Free energy of the spin-½ XYZ model on the honeycomb lattice at T = 8

The infinite honeycomb lattice has sites A and B in each cell (x,y). The bonds are A–B, A–B(−1,0), A–B(0,−1) and their translates, where a bare letter means cell 0. Each site has Pauli matrices X, Y, Z, and H is the sum of −XᵢXⱼ + 2 YᵢYⱼ − 3 ZᵢZⱼ over bonds. Bound f = −T ln tr e^(−H/T) per site.

Bounds are rounded outwards (lower ones down, upper ones up). Gaps and their scale Δ come from the printed numbers, and Δ is rounded up.

Cover the lattice with copies of a tile of N sites. The product of their Gibbs states gives Nf ≤ −T ln tr e^(−H_tile/T) + ⟨cut bonds⟩ (Gibbs–Bogoliubov). For a lower bound, put bonds related by H's symmetries in one class, and divide each coupling in the tile by the share of its class that the tiles keep. H is then the mean of that tiling's symmetric images, and as f is concave in H, Nf is at least the scaled tile's free energy.

The tile 1 = A, 2 = B has these levels.
even number of ↓: on ↑↑, ↓↓, [−3, −3; −3, −3] gives −6, 0
odd number of ↓: on ↑↓, ↓↑, [3, 1; 1, 3] gives 2, 4
The trace is e^(3/4) + 1 + e^(−1/4) + e^(−1/2) ≈ 4.5023, and the cut bonds average zero, so f ≤ −6.0183. Scaling 1–2 by 3 makes the trace e^(9/4) + 1 + e^(−3/4) + e^(−3/2) ≈ 11.1832, so f ≥ −9.6577.

The tile 1 = B(0,−1), 2 = A, 3 = B, 4 = A(0,1), repeated by (1,0) and (0,2), has these levels.
even number of ↓: the characteristic polynomial has the factor E³ − 140E + 432, and the levels are −13.148, −3 − 3√5, 3 − √37, 0, 3.356, −3 + 3√5, 3 + √37, 9.792
odd number of ↓: −2 − 4√2, −1 − √29, 2 − 2√5, 1 − √5, 1 + √5, −2 + 4√2, −1 + √29, 2 + 2√5
With them unrounded, the trace is e^(1.64) + e^(1.21) + e^(0.96) + e^(0.80) + e^(0.39) + … ≈ 22.589, so f ≤ −6.2349. Scaling 1–2, 2–3, 3–4 by 2 makes the trace e^(3.29) + e^(2.43) + e^(1.91) + e^(1.60) + e^(0.77) + … ≈ 58.576, so f ≥ −8.1407.

These are the bounds from the most compact tiles found, with times that leave out that search.
N | bonds kept | f ≥ | f ≤ | time
2 | 1 of 3 | −9.6577 | −6.0183 | 0.01 s
4 | 3 of 6 | −8.1407 | −6.2349 | <0.01 s
6 | 6 of 9 | −7.5412 | −6.4555 | 0.02 s
10 | 11 of 15 | −7.3476 | −6.5367 | 0.5 s

Now order the sites by y, then x, then letter. Give each a shield, a few earlier sites, and let h be its bonds to earlier sites. By strong subadditivity, f is at least the mean over sites of ⟨h⟩ − T[S(site and shield) − S(shield)]. Each term alone is at least −T ln λmax(R), where R is e^(−h/T) traced over the site.
A has the earlier neighbours B(−1,0), B(0,−1), and R has eigenvalues 2.000, 2.402, 2.739, 2.942. Its shield then grows by B(1,−1), B(2,−1), B(3,−1).
B has the earlier neighbour A, and R = 2.251. Its shield then grows by B(1,−1), B(−1,0), B(2,−1), B(3,−1).
So −4 ln(2.942 × 2.251) gives f ≥ −7.57. The Markov entropy decomposition instead minimizes that mean over density matrices that agree wherever their images under H's symmetries overlap, with shields grown to k sites. Its gap to the best tiling's f ≤ −6.5367 is given relative to Δ = 1.39, the most that the best lower bound lets f lie below −T ln 2.
k | unknown averages | f ≥ | gap/Δ | time
1 | 6 | −7.2575 | 52% | 0.09 s
2 | 9 | −7.0265 | 35% | 0.07 s
3 | 33 | −6.9447 | 29% | 0.1 s
4 | 189 | −6.9309 | 28% | 0.4 s
5 | 873 | −6.9306 | 28% | 5 s

These are some uncertified averages in the density matrices that attain those bounds, with a dash where none of them holds the sites.
average | k = 1 | k = 2 | k = 5
⟨XX⟩ on A, B | 0.204 | 0.187 | 0.190
⟨YY⟩ on A, B | −0.298 | −0.260 | −0.265
⟨ZZ⟩ on A, B | 0.481 | 0.442 | 0.376
⟨ZZ⟩ on B(−1,0), B(0,−1) | 0.672 | 0.345 | 0.140
⟨ZZ⟩ on A, B(1,−1) | – | 0.693 | 0.088

For comparison, the high-temperature series −T ln 2 − (21/2)T⁻¹ − 9T⁻² + (245/4)T⁻³ is no bound. It is set beside the bounds on f here.
T | k = 4 ≥ | tiles ≤ | series
32 | −22.517 | −22.426 | −22.516
16 | −11.774 | −11.588 | −11.767
8 | −6.931 | −6.536 | −6.879
4 | −5.427 | −4.588 | −5.003
2 | −5.433 | −4.124 | −1.230